One proton and two neutrons in the 0g9/2 shell with an attraction in J = 8 pairs alone: bounds on the lowest I = 7/2, T = 1/2 level

One proton and two neutrons occupy one j = 9/2 orbit, a finite basis of 20 states. In MeV,
H = −n₈,
where n_J counts the pairs of angular momentum J = 0, …, 9 (isospin 1 for even J, 0 for odd). The lowest level thus has as many J = 8 pairs as its quantum numbers permit. Bound E, the lowest of the three levels with total spin I = 7/2 and isospin T = 1/2.

Bounds are rounded outwards (lower ones down, upper ones up), and the certificate's collected terms down. Gaps and percentages come from the printed numbers.

⟨H⟩ depends only on the mean n_J ≥ 0, so minimizing it under any conditions that every state obeys bounds E from below. There are 3·2/2 = 3 pairs, so E ≥ 3·(−1) = −3. Written as a sum over pairs, T² fixes Y = n₀ + n₂ + n₄ + n₆ + n₈ at T(T + 1)/2 + 3·3·1/8 = 3/2. Likewise I² fixes X = 2 n₁ + 6 n₂ + 12 n₃ + 20 n₄ + 30 n₅ + 42 n₆ + 56 n₇ + 72 n₈ + 90 n₉ at I(I + 1) + 3·1·j(j + 1) = 63/4 + 297/4 = 90. These sum rules give −1.209, at n₀ = 7/24, n₁ = 3/2 and n₈ = 29/24.

The square of the rank-k multipole operator (k = 2, …, 9) can't be negative. Recoupled into pairs, it is G_k = 3 + 2 Σ R_k(J) n_J ≥ 0, with R_k(J) = −10(−1)^J{9/2 9/2 J; 9/2 9/2 k} (a 6j symbol). The isovector one (k ≥ 1) is G′_k = 9 + 2 (Σ_(J even) − 3 Σ_(J odd)) R_k(J) n_J ≥ 0. The SO(5) quasi-spin Casimir gives n₀ = [(3 − v)(23 − v)/4 + t(t + 1) − 3/4]/10 at seniority v and reduced isospin t. State counting allows (v, t) = (3, 1/2), so n₀ = 0.

Of these 18 inequalities the minimum violates two. Each step imposes the violated one that raises the bound most. Bounds come from the unrounded minima.
1. G₃ = 3 − (6006 n₀ + 4550 n₁ + 2093 n₂ − 555 n₃ − 2429 n₄ − 2709 n₅ − 1120 n₆ + 1568 n₇ + 2940 n₈ − 1764 n₉)/3003 is −1.04 there. Imposing G₃ ≥ 0 gives E ≥ −1.126, at n₁ ≈ 1.13, n₂ ≈ 0.375, n₃ ≈ 0.374 and n₈ ≈ 1.13. In its place, n₀ ≤ 0 would give −1.182.
Now all 18 hold. For a certificate, subtract the conditions with rounded multipliers, collect terms, and give all 3 pairs the lowest coefficient:
H ≥ H − 0.0869 G₃ + 0.012 (Y − 3/2) + 0.0148 (X − 90)
≥ −1.6107 + 0.1858 n₀ + 0.1612 n₁ + 0.1613 n₂ + 0.1615 n₃ + 0.2377 n₄ + 0.3656 n₅ + 0.6011 n₆ + 0.8741 n₇ + 0.1626 n₈ + 1.2809 n₉
≥ −1.6107 + 3·0.1612 ≥ −1.128. The unrounded certificate, which isn't printed, proves the stronger −1.126.
Leaving out one group at a time, the linear program falls to −1.182 without the odd-rank G_k, and can spare seniority, the G′_k or the even-rank G_k.

Trial states in this sector bound E from above. One of greatest G₂, with n_J ≈ 0, 0.64, 0.37, 0.78, 0.11, 0.08, 0.02, 0.003, 0.99, 0, gives E ≤ −0.994. The best I = 7/2, T = 1/2 vector in 29 determinants (20 ms), with n_J ≈ 0, 0.56, 0.39, 0.89, 0.10, 0.05, 0.002, 0.0002, 1.00, 0, gives E ≤ −1.000. The best vector's excess of 0.128 MeV over −1.128 comes from the certificate's terms (multiplier times value in the unrounded state), led by 0.0869·1.20 for G₃ (81%), 0.2044·0.0548 for n₅ (9%) and 0.0765·0.105 for n₄ (6%). The other 4% is rounding and smaller terms.

For O of the form a†a†a† (T1) or a†a†a (T2), the three-body terms of O†O + OO† ≥ 0 cancel, which leaves 49 matrix conditions on the n_J, of size ≤ 10. Step 1 violates five, above all T2 at rank 3/2 and isospin 1/2. That one implies −47 n₀ − 40 n₁ + 10 n₂ + 78 n₃ + 103 n₄ + 110 n₅ + 80 n₆ + 9 n₇ − 12 n₈ + 79 n₉ ≥ 0, where step 1 has −26, and this cut alone gives −1.094. With all 49, a minimum (uncertified) has n_J ≈ 0, 0.88, 0.41, 0.62, 0.00, 0.00, 0.00, 0.00, 1.09, 0.00.
conditions | E ≥ | gap | time
sum rules | −1.209 | 21% | <1 ms
linear program | −1.126 | 13% | 2 ms
+ T1 | −1.126 | 13% | 20 ms
+ T2 | −1.088 | 8.8% | 70 ms
Gaps to the upper bound are shares of the 1 MeV spread of the pair energies. So −1.088 ≤ E ≤ −1.000 MeV, with the lower bound from the T2 row, whose own certificate isn't printed.

For 3 nucleons and I = 7/2, each isospin has its own value of Y, and so its own two lower bounds and upper bound:
T | levels | linear program | + T1, T2 | E ≤
1/2 | 3 | −1.13 | −1.09 | −1.00
3/2 | 1 | −1.10 | −1.07 | −0.99
The best trial state has T = 1/2, but these figures don't exclude T = 3/2 as the lowest.